The ground-state spin of Cu₁₀Gd₄ as a pair of 7-rings joined by one bond

Sites 1, 2, 4, 5, 7, 8, 9, 11, 12, 14 are Cu²⁺ (s = 1/2); sites 3, 6, 10, 13 are Gd³⁺ (s = 7/2). H = Σ J Sᵢ·Sⱼ over 15 bonds (model values, cm⁻¹):
J = 20 on 1–8
J = 10 on 1–2, 1–7, 4–5, 8–9, 8–14, 11–12
J = −6 on 2–3, 3–4, 5–6, 6–7, 9–10, 10–11, 12–13, 13–14
Without diagonalizing, which total spin from 0 to 19 has the least energy E(S)? M is the total Sᶻ.

Bounds are rounded outwards (lower ones down, upper ones up) unless marked “about”. Differences and the percentage come from the printed bounds.

Lieb–Mattis fails on the loop 1–2–3–4–5–6–7–1, with its 3 antiferromagnetic bonds. A best collinear state turns 2, 3, 4, 8 down and frustrates 1–7, 11–12, for an energy −104 + 2×5 = −94 and |M| = 9. Others tie with it at |M| = 0.

S(A) sums the spins on the sites A, and a ⊗ b → c gives the sizes of two spins and of their sum. In a coupled state Sᵢ acts as gᵢS(A) (projection theorem), with g = 1 at first. Joining A to B adds the energy K times the product S(A)·S(B), where K = Σ J gᵢgⱼ over the bonds between them:
  Align S(2,3,4) to 9/2: g = 1/9 for s = 1/2 and 7/9 for s = 7/2, inner bonds −2×6×1.75 = −21.
  Align S(5,6,7) to 9/2: g = 1/9 for s = 1/2 and 7/9 for s = 7/2, inner bonds −2×6×1.75 = −21.
  Align S(9,10,11) to 9/2: g = 1/9 for s = 1/2 and 7/9 for s = 7/2, inner bonds −2×6×1.75 = −21.
  Align S(12,13,14) to 9/2: g = 1/9 for s = 1/2 and 7/9 for s = 7/2, inner bonds −2×6×1.75 = −21.
  S₁ with S₈, 1/2 ⊗ 1/2 → 0: product (0 − 0.75 − 0.75)/2 = −0.75, K = 20, energy −15.
  S(9,10,11) with S(12,13,14), 9/2 ⊗ 9/2 → 0: product (0 − 24.75 − 24.75)/2 = −24.75, K = 10×(1/9)×(1/9) = 10/81, energy −55/18.
  S(2,3,4) with S(5,6,7), 9/2 ⊗ 9/2 → 0: product (0 − 24.75 − 24.75)/2 = −24.75, K = 10×(1/9)×(1/9) = 10/81, energy −55/18.
So min E ≤ −4×21 − 15 − 2×55/18 = −946/9, with S = 0. A matrix-product state certifies E(0) ≤ −107.31. Any sector with a lower bound above that is out.

Split H − 15M into solvable pieces, whose minima add up to a lower bound. M′ is a piece's own M:
  20 S₁·S₈ is least at 1/2 ⊗ 1/2 → 0: 20×(−0.75) = −15
  −6 S₂·S₃ is least at 1/2 ⊗ 7/2 → 4: 6×(−1.75) = −10.5; likewise S₆·S₇, S₉·S₁₀ and S₁₃·S₁₄
  −6 S₃·S₄ − 5M′ is least at 7/2 ⊗ 1/2 → 4: 6×(−1.75) − 5×4 = −30.5; likewise S₅·S₆, S₁₀·S₁₁ and S₁₂·S₁₃
  10 S₄·S₅ − 10M′ is least at 1/2 ⊗ 1/2 → 0: 10×(−0.75) − 10×0 = −7.5; likewise S₁₁·S₁₂
  10 S₁·S(2,7) − 15M′ is least at 1/2 ⊗ 1 → 1/2: 10×(−1) − 15×(1/2) = −17.5; likewise S₈·S(9,14)
The pieces' fields total 15 on 1, 2, 7, 8, 9, 14; 5 on 3, 6, 10, 13; 10 + 5 = 15 on 4, 5, 11, 12. The field missing on single spins costs at most 4×10×(7/2) = 140. The sum is −15 − 4×10.5 − 4×30.5 − 2×7.5 − 2×17.5 − 140 = −369, so at M = S, E(S) ≥ −369 + 15S. That reaches −107.31 at S ≈ 17.45, and excludes S ≥ 18.

A moment bound minimizes ⟨H⟩ requiring only ⟨O†O⟩ ≥ 0 for spin polynomials O of a given degree (at degree 3, scalars and vectors on connected sites), and that S² acts as S(S+1) in the moments used. Optimality adds two facts about a sector's lowest state: ⟨[H, Sᵢ·Sⱼ×Sₖ]⟩ = 0, and ⟨[O, [H, O]]⟩ ≥ 0 for O = Σ c Sᵢ·Sⱼ. Certified bounds on E(S) (costs are for S = 0), with a dash where one wasn't run:
S | multiplets | degree 1 (22 moments, <0.1 s) ≥ | degree 2 (549, 0.5 s) ≥ | + optimality (549, 0.7 s) ≥ | + degree 3 (848, 1 s) ≥ | trial ≤
0 | 6302 | −208.87 | −107.80 | −107.56 | −107.34 | −107.31
1 | 18,150 | −208.79 | −107.77 | −107.53 | −107.30 | −107.25
2 | 27,982 | −208.63 | −107.70 | −107.45 | −107.20 | –
3 | 35,078 | −208.38 | −107.58 | −107.32 | −107.05 | –
4 | 39,172 | −208.06 | −107.40 | −107.13 | – | –
5 | 40,244 | −207.64 | −107.17 | – | – | –
6 | 38,468 | −207.14 | −106.88 | – | – | –
7 | 34,324 | −206.55 | −106.52 | – | – | –
8 | 28,652 | −205.85 | −106.10 | – | – | –
9 | 22,460 | −205.05 | −105.61 | – | – | –
10 | 16,588 | −204.14 | −105.04 | – | – | –
11 | 11,516 | −203.11 | −104.38 | – | – | –
12 | 7423 | −201.95 | −103.61 | – | – | –
13 | 4339 | −200.63 | −102.73 | – | – | –
14 | 2223 | −199.16 | −101.70 | – | – | –
15 | 955 | −197.49 | −100.50 | – | – | –
16 | 325 | −195.61 | −99.07 | – | – | –
17 | 81 | −193.46 | −97.34 | – | – | –
The spins not listed are already excluded.

Degree 1 removes none; degree 2 removes S = 5 to 17; optimality removes S = 4; degree 3 removes S = 1, 2 and 3. E(0) is enclosed to 0.03 cm⁻¹ (0.028% of 107.31). So the ground state has S = 0. The lowest level of another spin lies between −107.3 + 107.31 = 0.01 and −107.25 + 107.34 = 0.09 cm⁻¹ higher. In H − hM, no higher spin crosses before h = 0.01 cm⁻¹, about 0.011 T at g = 2 (0.9337 cm⁻¹ per tesla).

Uncertified, symmetrized ⟨Sᵢ·Sⱼ⟩ at S = 0 in the last relaxation (trial state in brackets), for one bond of each symmetry class: −0.10 (−0.10) on 1–2, −0.68 (−0.69) on 1–8, 1.71 (1.71) on 2–3, 1.70 (1.70) on 3–4, −0.39 (−0.39) on 4–5.